From DQ towards DQG, one inequality at a time: protonated hydrogen cyanide (HCNH⁺) with C–H1 at 1.6 Å, (8e, 8o)

The model geometry is linear, with these bond lengths in Å: C–N 1.14; C–H1 1.10; N–H2 1.02. From there C–H1 is set to 1.6 Å, the pieces moving rigidly. H is the Coulomb Hamiltonian of 8 electrons in the 8 natural orbitals of a ¹A₁ CASSCF/cc-pVDZ solution, with 3 inner orbitals (3 a₁) kept full. This finite model is defined by its integrals in double precision, and its lower bounds say nothing about the continuum.

Orbitals (C2v labels; main atomic weights):
1 (a₁): σ(C–N); N 2p 39%, C 2s 22%, N 2s 19%
2 (b₁), 3 (b₂): π(C–N); N 2p 62%, C 2p 37%
4 (a₁): σ(C–H1); C 2p 35%, C 2s 33%, H1 1s 32%
5 (a₁): σ*(C–H1); H1 1s 63%, C 2s 23%
6 (b₁), 7 (b₂): π*(C–N); C 2p 60%, N 2p 37%
8 (a₁): σ*(C–N); C 2p 34%, N 2s 29%, C 2s 19%

The determinant Φ with occupations |22220000⟩ lies at −93.0783 hartree. E is H's lowest singlet eigenvalue, in millihartree (mEh) from there, and −E will be called the correlation energy. Starting from the DQ lower bound, how much does each short violated inequality of type G buy?

Energy bounds are rounded outwards (lower ones down, upper ones up). The gaps and percentages that follow come from the printed numbers.

⟨H⟩ is linear in the one- and two-electron density matrices (the moments), so its minimum under conditions that every state obeys is a lower bound, here certified in interval arithmetic. The minimizing moments are called the optimum. With annihilators a, occupations n = a†a and their total N, ⟨B†B⟩ ≥ 0 for any linear combination B of monomials aa (D), a†a† (Q) or a†a (G). The moments are spin-invariant, and obey the sum rules ⟨X(N − 8)⟩ = ⟨XS_z⟩ = 0 for X = 1 or a†a.

Full CI (492 ¹A₁ functions) gives a state Ψ with the leading weights |22220000⟩ 0.902, |22202000⟩ 0.026, |21120110⟩ 0.017, |20220200⟩ 0.014, |22020020⟩ 0.014, |11220101⟩ 0.0043 and occupations 1.983, 1.939, 1.939, 1.933, 0.066, 0.061, 0.061, 0.016. Ψ proves E ≤ −159.58 and is numerically exact, so a lower bound's gap to that is its own slack. DQ gives E ≥ −941.5, a gap of 490% of the correlation energy, and DQG gives E ≥ −178.08 (12%, in 0.09 s). Each step below finds a few monomials that expose a violation in the last optimum, imposes the condition on all their combinations (a small block of its matrix), and minimizes again. Progress is given as a share of the way from DQ to DQG. Moments are uncertified, and those of the DQ optimum include the occupations 1.715, 1.713, 1.713, 1.715, 0.285, 0.287, 0.287, 0.285.

Step 1. The optimum violates G on orbitals 1 [σ(C–N)] and 4 [σ(C–H1)]. For B = a†₁↑a₄↓, B†B = (1−n₁↑)n₄↓ = n₄↓ − n₁↑n₄↓ has the mean 0.008 in Ψ, but −0.183 in that optimum. Then E ≥ −939.4, up by 2.1, and 0.3% of the way.

Step 2. The optimum violates G on orbitals 1 [σ(C–N)], 4 [σ(C–H1)], 5 [σ*(C–H1)] and 8 [σ*(C–N)]. Take B₁ = a†₄↑a₁↓ and B₂ = a†₅↑a₈↓.
rounded mean of | Ψ | after step 1
B₁†B₁ = n₁↓(1−n₄↑) = n₁↓ − n₁↓n₄↑ | 0.033 | 0.000
B₂†B₂ = (1−n₅↑)n₈↓ = n₈↓ − n₅↑n₈↓ | 0.007 | −0.012
B₁†B₂ = a†₁↓a₄↑a†₅↑a₈↓ = a†₁↓a†₅↑a₈↓a₄↑ | 0.002 | −0.171
The last column's −0.012 for B₂ is already impossible, and the cross term makes it worse. For B = B₁ + B₂, ⟨B†B⟩ = 0.000 − 0.012 − 2×0.171 = −0.354, against 0.044 in Ψ. Then E ≥ −925.4, up by 14.0, and 2.1% of the way.

Step 3. The optimum violates G on orbitals 1 [σ(C–N)], 4 [σ(C–H1)], 5 [σ*(C–H1)] and 8 [σ*(C–N)]. Take B₁ = a†₈↑a₄↓ and B₂ = a†₁↑a₅↓.
rounded mean of | Ψ | after step 2
B₁†B₁ = n₄↓(1−n₈↑) = n₄↓ − n₄↓n₈↑ | 0.959 | 0.742
B₂†B₂ = (1−n₁↑)n₅↓ = n₅↓ − n₁↑n₅↓ | 0.001 | −0.010
B₁†B₂ = a†₄↓a₈↑a†₁↑a₅↓ = a†₁↑a†₄↓a₈↑a₅↓ | −0.008 | −0.288
The last column's −0.010 for B₂ is already impossible, and the cross term makes it worse. For B = B₁ + 2B₂, ⟨B†B⟩ = 0.742 − 4×0.010 − 4×0.288 = −0.450, against 0.931 in Ψ. Then E ≥ −916.0, up by 9.4, and 3.3% of the way.

Step 4. The optimum violates G on orbitals 2, 3 [π(C–N)] and 6, 7 [π*(C–N)]. Take B₁ = a†₇↑a₃↑, B₂ = a†₇↓a₃↓ and B₃ = a†₂↑a₆↑.
rounded mean of | Ψ | after step 3
B₁†B₁ = n₃↑(1−n₇↑) = n₃↑ − n₃↑n₇↑ | 0.967 | 0.860
B₂†B₂ = n₃↓(1−n₇↓) = n₃↓ − n₃↓n₇↓ | 0.967 | 0.860
B₃†B₃ = (1−n₂↑)n₆↑ = n₆↑ − n₂↑n₆↑ | 0.027 | 0.140
B₁†B₂ = a†₃↑a₇↑a†₇↓a₃↓ = −a†₃↑a†₇↓a₇↑a₃↓ | 0.009 | 0.006
B₁†B₃ = a†₃↑a₇↑a†₂↑a₆↑ = a†₂↑a†₃↑a₇↑a₆↑ | −0.048 | −0.392
B₂†B₃ = a†₃↓a₇↓a†₂↑a₆↑ = a†₂↑a†₃↓a₇↓a₆↑ | −0.078 | −0.354
For B = B₁ + B₂ + 2B₃, the last column gives ⟨B†B⟩ = 0.860 + 0.860 + 4×0.140 + 2×0.006 − 4×0.392 − 4×0.354 = −0.692, against 1.556 in Ψ. Then E ≥ −889.1, up by 26.9, and 6.9% of the way.

Step 5. The optimum violates G on orbitals 2 [π(C–N)], 4 [σ(C–H1)], 5 [σ*(C–H1)] and 6 [π*(C–N)]. Take B₁ = a†₆↓a₂↓, B₂ = a†₂↑a₆↑ and B₃ = a†₄↑a₅↑.
rounded mean of | Ψ | after step 4
B₁†B₁ = n₂↓(1−n₆↓) = n₂↓ − n₂↓n₆↓ | 0.967 | 0.847
B₂†B₂ = (1−n₂↑)n₆↑ = n₆↑ − n₂↑n₆↑ | 0.027 | 0.153
B₃†B₃ = (1−n₄↑)n₅↑ = n₅↑ − n₄↑n₅↑ | 0.030 | 0.138
B₁†B₂ = a†₂↓a₆↓a†₂↑a₆↑ = a†₂↑a†₂↓a₆↓a₆↑ | −0.121 | −0.381
B₁†B₃ = a†₂↓a₆↓a†₄↑a₅↑ = −a†₂↓a†₄↑a₆↓a₅↑ | 0.026 | 0.331
B₂†B₃ = a†₆↑a₂↑a†₄↑a₅↑ = −a†₄↑a†₆↑a₅↑a₂↑ | −0.009 | 0.004
For B = B₁ + B₂ − B₃, the last column gives ⟨B†B⟩ = 0.847 + 0.153 + 0.138 − 2×0.381 − 2×0.331 − 2×0.004 = −0.294, against 0.748 in Ψ. Then E ≥ −878.4, up by 10.7, and 8.3% of the way.

Step 6. The optimum violates G on orbitals 3 [π(C–N)], 4 [σ(C–H1)], 5 [σ*(C–H1)] and 7 [π*(C–N)]. Take B₁ = a†₇↓a₃↓, B₂ = a†₃↑a₇↑ and B₃ = a†₄↓a₅↓.
rounded mean of | Ψ | after step 5
B₁†B₁ = n₃↓(1−n₇↓) = n₃↓ − n₃↓n₇↓ | 0.967 | 0.855
B₂†B₂ = (1−n₃↑)n₇↑ = n₇↑ − n₃↑n₇↑ | 0.027 | 0.145
B₃†B₃ = (1−n₄↓)n₅↓ = n₅↓ − n₄↓n₅↓ | 0.030 | 0.145
B₁†B₂ = a†₃↓a₇↓a†₃↑a₇↑ = a†₃↑a†₃↓a₇↓a₇↑ | −0.121 | −0.383
B₁†B₃ = a†₃↓a₇↓a†₄↓a₅↓ = −a†₃↓a†₄↓a₇↓a₅↓ | −0.004 | 0.336
B₂†B₃ = a†₇↑a₃↑a†₄↓a₅↓ = −a†₄↓a†₇↑a₅↓a₃↑ | 0.000 | 0.004
For B = B₁ + B₂ − B₃, the last column gives ⟨B†B⟩ = 0.855 + 0.145 + 0.145 − 2×0.383 − 2×0.336 − 2×0.004 = −0.301, against 0.790 in Ψ. Then E ≥ −868.5, up by 9.9, and 9.6% of the way.

Step 7. The optimum violates G on orbitals 2, 3 [π(C–N)], 4 [σ(C–H1)], 5 [σ*(C–H1)] and 6, 7 [π*(C–N)]. Take B₁ = a†₅↑a₄↑, B₂ = a†₂↑a₆↑ and B₃ = a†₃↓a₇↓.
rounded mean of | Ψ | after step 6
B₁†B₁ = n₄↑(1−n₅↑) = n₄↑ − n₄↑n₅↑ | 0.963 | 0.835
B₂†B₂ = (1−n₂↑)n₆↑ = n₆↑ − n₂↑n₆↑ | 0.027 | 0.177
B₃†B₃ = (1−n₃↓)n₇↓ = n₇↓ − n₃↓n₇↓ | 0.027 | 0.139
B₁†B₂ = a†₄↑a₅↑a†₂↑a₆↑ = −a†₂↑a†₄↑a₆↑a₅↑ | −0.004 | 0.316
B₁†B₃ = a†₄↑a₅↑a†₃↓a₇↓ = −a†₃↓a†₄↑a₇↓a₅↑ | 0.026 | 0.317
B₂†B₃ = a†₆↑a₂↑a†₃↓a₇↓ = −a†₃↓a†₆↑a₇↓a₂↑ | 0.013 | −0.053
For B = B₁ − B₂ − B₃, the last column gives ⟨B†B⟩ = 0.835 + 0.177 + 0.139 − 2×0.316 − 2×0.317 − 2×0.053 = −0.221, against 0.999 in Ψ. Then E ≥ −862.8, up by 5.7, and 10% of the way.

Step 8. The optimum violates G on orbitals 5 [σ*(C–H1)] and 6 [π*(C–N)]. Take B₁ = a†₆↑a₅↑ and B₂ = a†₆↓a₅↓.
rounded mean of | Ψ | after step 7
B₁†B₁ = n₅↑(1−n₆↑) = n₅↑ − n₅↑n₆↑ | 0.032 | −0.012
B₂†B₂ = n₅↓(1−n₆↓) = n₅↓ − n₅↓n₆↓ | 0.032 | −0.012
B₁†B₂ = a†₅↑a₆↑a†₆↓a₅↓ = −a†₅↑a†₆↓a₆↑a₅↓ | 0.002 | −0.039
The last column's −0.012 for B₁ is already impossible, and the cross term makes it worse. For B = B₁ + B₂, ⟨B†B⟩ = −0.012 − 0.012 − 2×0.039 = −0.102, against 0.068 in Ψ. Then E ≥ −862.4, up by 0.4, and 10% of the way.

Step 9. The optimum violates G on orbitals 1 [σ(C–N)], 2 [π(C–N)], 6 [π*(C–N)] and 8 [σ*(C–N)]. Take B₁ = a†₆↑a₂↑, B₂ = a†₂↓a₆↓ and B₃ = a†₁↑a₈↑.
rounded mean of | Ψ | after step 8
B₁†B₁ = n₂↑(1−n₆↑) = n₂↑ − n₂↑n₆↑ | 0.967 | 0.827
B₂†B₂ = (1−n₂↓)n₆↓ = n₆↓ − n₂↓n₆↓ | 0.027 | 0.173
B₃†B₃ = (1−n₁↑)n₈↑ = n₈↑ − n₁↑n₈↑ | 0.006 | 0.116
B₁†B₂ = a†₂↑a₆↑a†₂↓a₆↓ = a†₂↑a†₂↓a₆↓a₆↑ | −0.121 | −0.290
B₁†B₃ = a†₂↑a₆↑a†₁↑a₈↑ = −a†₁↑a†₂↑a₈↑a₆↑ | −0.021 | −0.247
B₂†B₃ = a†₆↓a₂↓a†₁↑a₈↑ = −a†₁↑a†₆↓a₈↑a₂↓ | 0.007 | −0.029
For B = B₁ + 2B₂ + 2B₃, the last column gives ⟨B†B⟩ = 0.827 + 4×0.173 + 4×0.116 − 4×0.290 − 4×0.247 − 8×0.029 = −0.397, against 0.587 in Ψ. Then E ≥ −859.8, up by 2.6, and 11% of the way.

Step 10. The optimum violates G on orbitals 2, 3 [π(C–N)] and 6, 7 [π*(C–N)]. Take B₁ = a†₇↓a₃↓, B₂ = a†₆↑a₂↑ and B₃ = a†₃↑a₇↑.
rounded mean of | Ψ | after step 9
B₁†B₁ = n₃↓(1−n₇↓) = n₃↓ − n₃↓n₇↓ | 0.967 | 0.868
B₂†B₂ = n₂↑(1−n₆↑) = n₂↑ − n₂↑n₆↑ | 0.967 | 0.820
B₃†B₃ = (1−n₃↑)n₇↑ = n₇↑ − n₃↑n₇↑ | 0.027 | 0.132
B₁†B₂ = a†₃↓a₇↓a†₆↑a₂↑ = −a†₃↓a†₆↑a₇↓a₂↑ | 0.013 | −0.024
B₁†B₃ = a†₃↓a₇↓a†₃↑a₇↑ = a†₃↑a†₃↓a₇↓a₇↑ | −0.121 | −0.288
B₂†B₃ = a†₂↑a₆↑a†₃↑a₇↑ = a†₂↑a†₃↑a₇↑a₆↑ | −0.048 | −0.285
For B = B₁ + B₂ + 3B₃, the last column gives ⟨B†B⟩ = 0.868 + 0.820 + 9×0.132 − 2×0.024 − 6×0.288 − 6×0.285 = −0.610, against 1.189 in Ψ. Then E ≥ −854.7, up by 5.1, and 11% of the way.

Some later steps, taken in the same way:
step | type | the block's lowest eigenvalue | E ≥ | of the way | gap over −E
15 | G | −0.050 | −848.3 | 12% | 432%
20 | G | −0.036 | −844.0 | 13% | 429%
30 | G | −0.011 | −839.6 | 13% | 426%
40 | G | −0.011 | −834.3 | 14% | 423%

At step 10, withdrawing the block of step 1, 2, 3, 4, 5, 6, 7, 8, 9 or 10 would cost 0.4, 0.5, 0.7, 23.2, 3.8, 1.2, 7.8, 0.1, 4.5 or 5.1 mEh. After step 40, the whole matrix still has an eigenvalue of −1.4 in G.